A sum of squares for two coupled anharmonic coordinates

(a) A particle in two dimensions has H = −∇² + V with V = 2x⁴ − x²y²/4 + y⁴/2 + 4x² (ħ²/2m = 1). E₀ is its lowest energy. Enclose E₀ between a sum of squares and a Gaussian.
(b) As in (a), with V = 2x⁴ − x²y² + y⁴/2 + 4x².
(c) As in (a), with V = 2x⁴ − 2x²y² + y⁴/2 + 4x².

Bounds are rounded outwards (lower ones down, upper ones up). Gaps and percentages come from the rounded numbers as printed.

(a) For any real vector field W, H = ΣAᵢ†Aᵢ + U with Aᵢ = ∂ᵢ + Wᵢ and U = V + div W − |W|². So E₀ ≥ min U.

W = (x, y) has div W = 2 and |W|² = x² + y², so
  U = 2x⁴ − x²y²/4 + y⁴/2 + 3x² − y² + 2
    = 2(x² − y²/16)² + (63/128)(y² − 64/63)² + 3x² + 94/63
and E₀ ≥ 94/63 > 1.492.

W = (9x/4, 3y/4) has div W = 3 and |W|² = 81x²/16 + 9y²/16, so
  U = 2x⁴ − x²y²/4 + y⁴/2 − 17x²/16 − 9y²/16 + 3
    = 2(x² − y²/16 − 17/64)² + (63/128)(y² − 23/36)² + 1531/576
and E₀ ≥ 1531/576 > 2.657.

Upper bound. Let ψ² be Gaussian with variances (α, β) and mean 0, so that its kinetic energy is 1/(4α) + 1/(4β). Here ⟨V⟩ = 6α² − αβ/4 + 3β²/2 + 4α. With α = 1/5 and β = 2/5, E₀ ≤ (5/4 + 5/8) + (6/25 − 1/50 + 6/25 + 4/5) = 627/200 = 3.135.

So 2.657 ≤ E₀ ≤ 3.135, a gap of 15% of the zero-point energy. Numerically (uncertified) E₀ ≈ 3.1022. On the same scale the lower bounds 1.492 and 2.657 miss it by 52% and 14%, and the upper by 1.1%.

(b) W = (x, y) has div W = 2 and |W|² = x² + y², so
  U = 2x⁴ − x²y² + y⁴/2 + 3x² − y² + 2
    = 2(x² − y²/2 + 1/2)² + x²y² + x² + 3/2
and E₀ ≥ 3/2 = 1.5.

W = (2x, 2y/3) has div W = 8/3 and |W|² = 4x² + 4y²/9, so
  U = 2x⁴ − x²y² + y⁴/2 − 4y²/9 + 8/3
    = 2(x² − y²/4)² + (3/8)(y² − 16/27)² + 616/243
and E₀ ≥ 616/243 > 2.53.

Upper bound. Here ⟨V⟩ = 6α² − αβ + 3β²/2 + 4α. With α = 1/5 and β = 2/5, E₀ ≤ (5/4 + 5/8) + (6/25 − 2/25 + 6/25 + 4/5) = 123/40 < 3.08.

So 2.53 ≤ E₀ ≤ 3.08, a gap of 18% of the zero-point energy. Numerically (uncertified) E₀ ≈ 3.028. On the same scale the lower bounds 1.50 and 2.53 miss it by 50% and 16%, and the upper by 1.7%.

(c) W = (x, y) has div W = 2 and |W|² = x² + y², so
  U = 2x⁴ − 2x²y² + y⁴/2 + 3x² − y² + 2
    = 2(x² − y²/2 + 1/2)² + x² + 3/2
and E₀ ≥ 3/2 = 1.5.

W = (9x/5, 3y/5) has div W = 12/5 and |W|² = 81x²/25 + 9y²/25, so
  U = 2x⁴ − 2x²y² + y⁴/2 + 19x²/25 − 9y²/25 + 12/5
    = 2(x² − y²/2 + 9/50)² + x²/25 + 2919/1250
and E₀ ≥ 2919/1250 > 2.33.

Upper bound. Here ⟨V⟩ = 6α² − 2αβ + 3β²/2 + 4α. With α = 1/4 and β = 1/2, E₀ ≤ (1 + 1/2) + (3/8 − 1/4 + 3/8 + 1) = 3.

So 2.33 ≤ E₀ ≤ 3.00, a gap of 23% of the zero-point energy. Numerically (uncertified) E₀ ≈ 2.910. On the same scale the lower bounds 1.50 and 2.33 miss it by 48% and 20%, and the upper by 3.1%.